Temple and Schur bounds for Fe₄Mo as a sulfide-bridged cubane with a dangling site

Sites 1, 2 are Fe³⁺ (s = 5/2); sites 3, 4 are Fe²⁺ (s = 2); site 5 is Mo³⁺ (s = 3/2). H = Σ J Sᵢ·Sⱼ over 7 bonds (model values, cm⁻¹):
J = 300 on 1–2
J = 200 on 4–5
J = 150 on 3–4
J = 120 on 1–3
J = 100 on 2–3, 2–4
J = 80 on 1–4
Bound E(S), the lowest energy of total spin S, and find the ground state's spin.

Bounds are rounded outwards (lower ones down, upper ones up), and the squared elements w and the terms of Schur's sum are rounded up. Errors and differences come from the printed numbers.

With S(…) summing spins, H is H₀ = 300 S₁·S₂ + 100 S(1,2)·S₃ + 100 S(1,2,3,5)·S₄ plus V = 20 S₁·S₃ − 20 S₁·S₄ + 50 S₃·S₄ + 100 S₄·S₅. If S(1,2), S(1,2,3) and S(1,2,3,5) have spins a, b and c, H₀ has Kambe's levels ε = 100 a(a+1) + 50 b(b+1) − 50 c(c+1) + 50 S(S+1) − 3225. Piece by piece,
  20 S₃·S(1,4) ≥ −20×2×(9/2 + 1) = −220
  30 S₄·S(3,5) ≥ −30×2×(7/2 + 1) = −270
  −20 S₁·S₄ ≥ −20×(5/2)×2 = −100
  70 S₄·S₅ ≥ −70×(3/2)×(2 + 1) = −315
Pairs in several pieces get their full J: 30 + 20 = 50 on 3–4; 70 + 30 = 100 on 4–5. So V ≥ −220 − 270 − 100 − 315 = −905.

By Weyl, a sector's nth level is at least its nth ε − 905; ρ is this bound for n = 2. Its first Kambe state has ⟨H⟩ = η ≥ E, where each bond of V adds J × projection factors × the dot product of the groups it joins. V's squared elements w to other states follow from 6j symbols, and only nonzero ones are listed. Temple gives E ≥ η − Σw/(ρ − η) if η < ρ. The Schur complement gives E ≥ L if L < ρ and Σ w/(ε − 905 − L) ≤ η − L.

S = 3/2, 56 multiplets: (a, b, c) = (0, 2, 7/2) at ε = −3525, (1, 2, 7/2) at −3325, (1, 1, 5/2) at −3175, (0, 2, 5/2) at −3175, …
  η = −3525 + 0 + 0 + 50×(4/7)×(−9) + 100×(3/7)×(−9) = −29175/7, between −4167.86 and −4167.85, and ρ = −4230.
  To (1, 2, 7/2) at −3325: w = (7×20 + 6×20)²×5/14 < 24143
  To (1, 1, 5/2) at −3175: w = 20²×2 = 800
  To (0, 2, 5/2) at −3175: w = (50 − 100)²×48/49 < 2449
  To (1, 3, 7/2) at −3025: w = 20²×15/7 < 857.2
  To (1, 2, 5/2) at −2975: w = 20²×10/21 < 190.5
  To (1, 3, 5/2) at −2675: w = 20²×1/42 < 9.524
  Temple fails, as η ≥ ρ.
  Schur: L = −4363.2 works, as 24143/133.2 + 800/283.2 + 2449/283.2 + 857.2/433.2 + 190.5/483.2 + 9.524/783.2 ≤ 181.26 + 2.83 + 8.65 + 1.98 + 0.4 + 0.02 = 195.14 ≤ 195.34.

S = 1/2, 31 multiplets: (a, b, c) = (1, 1, 5/2) at ε = −3325, (0, 2, 5/2) at −3325, (1, 2, 5/2) at −3125, (1, 1, 3/2) at −3075, …
  η = −3325 + 20×(1/2)×(−3) − 20×(−1/10)×(−7) + 50×(3/5)×(−7) + 100×(3/5)×(−7) = −3999. The lowest ε is degenerate, so Weyl's E ≥ −4230 stands.

S = 5/2, 70 multiplets: (a, b, c) = (0, 2, 7/2) at ε = −3275, (1, 3, 9/2) at −3225, (1, 2, 7/2) at −3075, (1, 1, 5/2) at −2925, …
  η = −3275 + 0 + 0 + 50×(4/7)×(−13/2) + 100×(3/7)×(−13/2) = −26175/7, between −3739.29 and −3739.28, and ρ = −4130.
  To (1, 3, 9/2) at −3225: w = 20²×875/216 < 1621
  To (1, 2, 7/2) at −3075: w = (21×20 + 13×20)²×5/126 < 18350
  To (1, 1, 5/2) at −2925: w = 20²×9/2 = 1800
  To (0, 2, 5/2) at −2925: w = (50 − 100)²×108/49 < 5511
  To (1, 3, 7/2) at −2775: w = 20²×845/756 < 447.1
  To (1, 2, 5/2) at −2725: w = 20²×15/14 < 428.6
  To (1, 3, 5/2) at −2425: w = 20²×3/56 < 21.43
  Temple fails, as η ≥ ρ.
  Schur: L = −4136.4 works, as 1621/6.4 + 18350/156.4 + 1800/306.4 + 5511/306.4 + 447.1/456.4 + 428.6/506.4 + 21.43/806.4 ≤ 253.29 + 117.33 + 5.88 + 17.99 + 0.98 + 0.85 + 0.03 = 396.35 ≤ 397.11.

Diagonalization certifies −4253.627 ≤ E(3/2) ≤ −4253.626. Errors from that upper end, relative to η − E ≈ −4167.85 + 4253.626 = 85.776, with Schur and Ritz keeping the lowest Kambe states exactly:
  Weyl: ≥ −4430 (206%)
  1 state: ≥ −4363.2 (128%), ≤ −4167.85 (100%)
  2 states: ≥ −4266.0 (14%), ≤ −4243.9 (11%)
  4 states: ≥ −4262.4 (10%), ≤ −4246.0 (8.9%)
  5 states: ≥ −4258.9 (6.1%), ≤ −4248.6 (5.9%)
  9 states: ≥ −4254.02 (0.46%), ≤ −4253.10 (0.61%)
  16 states: ≥ −4253.664 (0.044%), ≤ −4253.563 (0.073%)
Second-order perturbation theory, −4167.85 − 24143/200 − 800/350 − 2449/350 − 857.2/500 − 190.5/550 − 9.524/850 ≈ −4299.9, is too low by 54% of η − E.

For other spins Weyl gives E(7/2) ≥ −3830 from (0, 2, 7/2), E(9/2) ≥ −3380 from (0, 2, 7/2), E(11/2) ≥ −2830 from (0, 2, 7/2), and no less for the rest. So S = 3/2 is lowest, by between −4230 + 4253.626 = 23.626 and −3999 + 4253.627 = 254.627 cm⁻¹.